Choosing moments to bound the energy of a C₈H₈ cation with one pentagon in the Pariser–Parr–Pople model

The neutral parent is C₈H₈, with the SMILES C=CC1=CC=CC1=C. Its eight carbons, numbered in that order, have one π orbital each, and the eight bonds are 1–2–…–8 and 3–7. The Hamiltonian is H = −Σ tᵢⱼhᵢⱼ + U Σ nᵢ↑nᵢ↓ + Σ Vᵢⱼ(nᵢ − 1)(nⱼ − 1), where hᵢⱼ = Σσ (c†ᵢσ cⱼσ + h.c.) hops along a bond. The hopping tᵢⱼ is 2.2 eV on 2–3, 3–7, 4–5 and 6–7, and 2.6 eV on the other bonds, with U = 8 eV. The geometry is idealized as flat, with bonds of 1.4 Å, regular rings, radial bonds from the rings and 120° angles in the chains; 1–2–3–7 is trans. The last sum has each pair of atoms once. At r Å apart, Vᵢⱼ is the screened form U/(2√(1 + 0.6117r²)) rounded to 0.01 eV, which at the shortest distances gives 2.70 eV at 1.40 Å, 1.97 eV at 2.265 Å and 1.87 eV at 2.42 Å.

E₀ is the lowest energy of this finite lattice model with seven π electrons. Which of nine families of constraints raise a lower bound on it most cheaply?

Bounds are rounded outwards (lower ones down, upper ones up). Unless stated otherwise, gaps and percentages come from the printed numbers.

The Hückel levels are −5.294, −3.186, −2.425, −1.319, 0.773, 2.544, 4.083 and 4.823 eV, so seven free electrons leave an open shell, with one in the orbital at −1.319 eV, at a total of −23.13 eV. With the interaction, the best determinant found gives E₀ ≤ −15.389 eV, and a Lanczos vector of spin 1/2 over 3920 determinants gives E₀ ≤ −16.826 eV. Their difference, 1.437 eV, serves as the correlation energy.

A ground state chosen with total Sᶻ = ½ makes the matrix ⟨A†B⟩ positive semidefinite for A, B in any list of operators, and has ⟨A†(Σnᵢ − 7)⟩ = ⟨A†(Sᶻ − ½)⟩ = 0, so the least ⟨H⟩ under these conditions is a lower bound. The first list has 1, cᵢσ, nᵢ, nᵢ↑nᵢ↓, cᵢ↑cᵢ↓, the spins Sᵢ and their adjoints. There are 388 unknown moments, and the bound is −23.554 eV. No state has the optimal moments found. They make atom 7 empty, single and double with probabilities p₀ = 0.045, p₁ = 0.955 and p₂ = 0.000, for which Cauchy–Schwarz limits √(⟨h₃₇⟩² + ⟨h₆₇⟩² + ⟨h₇₈⟩²) to √(8p₁)(√p₀ + √p₂) = 0.59, yet they have √(0.672² + 0.811² + 1.683²) = 1.99.

At atom 3 the equations of motion are
  [c₃↑, H] = −2.2c₂↑ − 2.6c₄↑ − 2.2c₇↑ + 8n₃↓c₃↑ + φc₃↑,
  [n₃↓c₃↑, H] = 8n₃↓c₃↑ + φn₃↓c₃↑ − 2.2(n₃↓c₂↑ − S⁻₃c₂↓ + c†₂↓c₃↑c₃↓) − 2.6(n₃↓c₄↑ − S⁻₃c₄↓ + c†₄↓c₃↑c₃↓) − 2.2(n₃↓c₇↑ − S⁻₃c₇↓ + c†₇↓c₃↑c₃↓),
where φ = 2.7(n₂ − 1) + 2.7(n₄ − 1) + 2.7(n₇ − 1) + 1.97(n₅ − 1) + … is the potential of the other atoms.
They suggest some of these nine candidates, each taken together with adjoints, spin-rotated images and i ↔ j:
- Hubbard operators: nᵢ↓cᵢ↑ on the 8 atoms
- bond hops: c†ᵢσ cⱼσ′ on the 8 bonds
- bond pairs: cᵢσ cⱼσ′ on the 8 bonds
- spin-dressed electrons: Sᶻᵢcⱼ↑ + S⁻ᵢcⱼ↓ on the 8 bonds
- charge-dressed electrons: nᵢcⱼ↑ on the 8 bonds
- pair-dressed holes: c†ⱼ↓cᵢ↑cᵢ↓ on the 8 bonds
- assisted hops: Σσ (nᵢ,−σ − ½)c†ᵢσ cⱼσ on the 8 bonds
- spin-dressed Hubbard operators: Sᶻᵢ(nⱼ↓ − ½)cⱼ↑ + S⁻ᵢ(nⱼ↑ − ½)cⱼ↓ on the 8 bonds
- two-site density matrices: ρ ⪰ 0 on the 8 bonds

Each round tries every candidate left. The table gives the share of the remaining gap that it closes, and in brackets the moments that it adds. Of those that close at least 2% and a third of the round's largest share, the best per added moment is kept. A row ends when its family is kept, and too large means over 3500 moments. We stop after six rounds. Figures for sets whose bounds aren't printed use unrounded values.

candidate | round 1 | round 2 | round 3 | round 4 | round 5 | round 6
Hubbard operators | 72% (168) | 63% (120)
bond hops | 74% (712) | 56% (680) | 24% (680) | 16% (620) | 29% (530)
bond pairs | 45% (296) | 17% (264) | <0.1% (264) | 1% (244) | 0% (214) | 0.3% (204)
spin-dressed electrons | 0.1% (474) | 35% (426) | 28% (618) | 39% (946)
charge-dressed electrons | 40% (444) | 17% (396) | 28% (588)
pair-dressed holes | 46% (408) | 21% (376) | 9% (568) | 18% (876) | 24% (1184) | too large
assisted hops | 45% (590) | 18% (542) | 9% (532) | 4% (492) | 3% (442) | 9% (760)
spin-dressed Hubbard operators | <0.1% (524) | 15% (476) | 12% (618) | 10% (1046) | 15% (1204) | too large
two-site density matrices | 44% (48)

round | added | moments | largest block | seconds for the kept set | E₀ ≥ | gap/correlation energy
1 | two-site density matrices | 436 | 23 | 0.5 | −20.582 | 261%
2 | Hubbard operators | 556 | 23 | 0.6 | −18.208 | 96%
3 | charge-dressed electrons | 1144 | 32 | 1.6 | −17.827 | 70%
4 | spin-dressed electrons | 2090 | 48 | 8.1 | −17.438 | 43%
5 | bond hops | 2620 | 55 | 15 | −17.260 | 30%
6 | assisted hops | 3380 | 87 | 23 | −17.222 | 28%

The spin-dressed electrons work together with the two-site density matrices: they raise the bound by 0.005 eV in round 1, but by 1.318 eV in round 2. Once the Hubbard operators are in, the gain from bond hops falls from 2.088 eV to 0.329 eV. Leaving one family out of the final set multiplies its gap by 1.04 (two-site density matrices), 1.56 (Hubbard operators), 1.39 (charge-dressed electrons), 1.78 (spin-dressed electrons), 1.49 (bond hops) and 1.10 (assisted hops).

Here are some uncertified moments of the optima found, beside the trial state's. Spin correlations are left out where the energy needn't fix them yet.

moment | round 1 | round 2 | round 6 | trial state
⟨n₁⟩ | 0.784 | 0.848 | 0.847 | 0.839
⟨n₂⟩ | 0.888 | 0.898 | 0.908 | 0.917
⟨n₃⟩ | 0.911 | 0.870 | 0.859 | 0.837
⟨n₄⟩ | 0.909 | 0.860 | 0.860 | 0.844
⟨n₅⟩ | 0.898 | 0.894 | 0.895 | 0.911
⟨n₆⟩ | 0.881 | 0.863 | 0.848 | 0.839
⟨n₇⟩ | 0.952 | 0.937 | 0.958 | 0.983
⟨n₁↑n₁↓⟩ | 0.046 | 0.061 | 0.071 | 0.075
⟨n₂↑n₂↓⟩ | 0.076 | 0.136 | 0.134 | 0.141
⟨n₃↑n₃↓⟩ | 0.049 | 0.114 | 0.114 | 0.118
⟨n₄↑n₄↓⟩ | 0.042 | 0.081 | 0.096 | 0.107
⟨n₅↑n₅↓⟩ | 0.052 | 0.106 | 0.116 | 0.140
⟨n₆↑n₆↓⟩ | 0.035 | 0.083 | 0.087 | 0.092
⟨n₇↑n₇↓⟩ | 0.102 | 0.154 | 0.162 | 0.174
⟨h₁₂⟩ | 1.313 | 1.444 | 1.443 | 1.484
⟨h₂₃⟩ | 1.180 | 1.026 | 0.986 | 0.948
⟨h₃₄⟩ | 1.186 | 1.099 | 1.078 | 1.076
⟨h₃₇⟩ | 0.755 | 0.715 | 0.709 | 0.675
⟨h₄₅⟩ | 1.120 | 1.046 | 1.073 | 1.097
⟨h₅₆⟩ | 1.169 | 1.260 | 1.242 | 1.298
⟨h₆₇⟩ | 1.162 | 0.865 | 0.817 | 0.714
⟨S₁·S₂⟩ | – | – | −0.340 | −0.352
⟨S₂·S₃⟩ | – | – | −0.149 | −0.126
⟨S₃·S₄⟩ | – | – | −0.180 | −0.140
⟨S₃·S₇⟩ | – | – | −0.072 | −0.057
⟨S₄·S₅⟩ | – | – | −0.208 | −0.175
⟨S₅·S₆⟩ | – | – | −0.255 | −0.253

With the multipliers checked in interval arithmetic, the families kept give −17.222 ≤ E₀ ≤ −16.826 eV.